Quenched free energy of a disordered hard-core gas on a ladder

No two neighbouring sites of an infinite two-leg ladder may both be occupied. A step adds a rung, with weight u for a particle on the first leg, v for one on the second, or w if it is empty. Steps are independently of type A with (v, w) = (3, 1) or B with (v, w) = (1, 3), equally likely, and u = 1 throughout. Bound γ = lim ⟨ln Z⟩/N = −βf per step.

Bounds are rounded outwards (lower ones down, upper ones up), as are the least and greatest ratios below. Gaps come from the printed numbers.

The state is the last rung, 00, 10 or 01. From the old state (row) to the new (column), the transfer matrices are A = [1 1 3; 1 0 3; 1 1 0] and B = [3 1 1; 3 0 1; 3 1 0].

By Jensen, averaging Z itself bounds γ from above: (1/2)A + (1/2)B = [2 1 2; 2 0 2; 2 1 0] has the characteristic polynomial λ³ − 2λ² − 8λ − 4 and top eigenvalue 4.1563, so γ ≤ 1.4247. Multiplying each type's matrix by some c > 0 only adds ⟨ln c⟩ to γ, but can improve this annealed bound (Morita). Annealing shifts the types' frequencies to 0.424 and 0.576, and c = (7, 5) counters that. It gives [11 6 13; 11 0 13; 11 6 0], with eigenvalue 24.2774, and subtracting (1/2) ln 7 + (1/2) ln 5 leaves γ ≤ 1.4119. Such weights on runs of 2, 3 and 4 steps give 1.41075, 1.410646 and 1.4106313. From below, ln Z is convex in the entries' logarithms, so each entry may be replaced by its geometric mean: [1.73205 1 1.73205; 1.73205 0 1.73205; 1.73205 1 0] has eigenvalue 3.6989, and γ ≥ 1.3080.

End the product of matrices with the column e = (4, 3, 2), which doesn't change γ. A step M after the k steps W multiplies Z by a weighted mean of the ratios of WMe's components to We's, whatever came earlier. So the mean logarithms of the least and greatest ratio bound γ.
k = 0: Ae = (13, 10, 7): 13/4 to 7/2; Be = (17, 14, 15): 17/4 to 15/2. So (1/2) ln(13/4) + (1/2) ln(17/4) ≤ γ ≤ (1/2) ln(7/2) + (1/2) ln(15/2), or 1.312 ≤ γ ≤ 1.634.
k = 1: AAe = (44, 34, 23): 23/7 to 17/5; ABe = (76, 62, 31): 31/7 to 31/5; BAe = (56, 46, 49): 49/15 to 56/17; BBe = (80, 66, 65): 13/3 to 33/7. So (1/4) ln(23/7) + (1/4) ln(31/7) + (1/4) ln(49/15) + (1/4) ln(13/3) ≤ γ ≤ (1/4) ln(17/5) + (1/4) ln(31/5) + (1/4) ln(56/17) + (1/4) ln(33/7), or 1.331 ≤ γ ≤ 1.448.
k = 2: AAAe = (147, 113, 78): 113/34 to 78/23; AABe = (231, 169, 138): 169/34 to 6; ABAe = (249, 203, 102): 203/62 to 102/31; ABBe = (341, 275, 146): 275/62 to 146/31; BAAe = (189, 155, 166): 155/46 to 166/49; BABe = (321, 259, 290): 259/46 to 290/49; BBAe = (263, 217, 214): 263/80 to 214/65; BBBe = (371, 305, 306): 305/66 to 306/65. So 1.393 ≤ γ ≤ 1.437.
k = 3: AAAAe = (494, 381, 260): 10/3 to 381/113; AAABe = (814, 645, 400): 200/39 to 645/113; AABAe = (758, 555, 452): 226/69 to 555/169; AABBe = (1054, 779, 616): 308/69 to 779/169; ABAAe = (842, 687, 344): 172/51 to 687/203; ABABe = (1450, 1191, 580): 290/51 to 5.867; ABBAe = (1122, 905, 480): 240/73 to 181/55; ABBBe = (1594, 1289, 676): 338/73 to 4.688; BAAAe = (632, 519, 554): 277/83 to 519/155; BAABe = (1000, 831, 862): 431/83 to 831/155; BABAe = (1052, 849, 950): 95/29 to 849/259; BABBe = (1444, 1169, 1298): 649/145 to 167/37; BBAAe = (888, 733, 722): 361/107 to 733/217; BBABe = (1512, 1253, 1222): 611/107 to 179/31; BBBAe = (1220, 1003, 1006): 503/153 to 3.289; BBBBe = (1724, 1419, 1418): 709/153 to 4.653. The unrounded ratios give 1.401 ≤ γ ≤ 1.418.

Gaps are relative to the plain annealed bound's excess over the last row's midpoint, 0.0141.
k | sequences | γ ≥ | γ ≤ | gap | time
3 | 16 | 1.401 | 1.418 | 121% | <0.01 s
4 | 32 | 1.4080 | 1.4141 | 43% | <0.01 s
5 | 64 | 1.4093 | 1.4116 | 16% | <0.01 s
6 | 128 | 1.41026 | 1.41110 | 6.0% | <0.01 s
7 | 256 | 1.41045 | 1.41077 | 2.3% | <0.01 s
8 | 512 | 1.41057 | 1.41070 | 0.92% | <0.01 s
10 | 2,048 | 1.410621 | 1.410638 | 0.12% | 0.02 s
12 | 8,192 | 1.4106276 | 1.4106298 | 0.016% | 0.04 s
14 | 32,768 | 1.41062842 | 1.41062872 | 0.0021% | 0.2 s

The periodic chain AB = [15 4 2; 12 4 1; 6 1 2] grows at 1.4745 per step, above γ. Long pure stretches, with eigenvalues 3.3539 and 2 + √7, give 1.3730, below γ.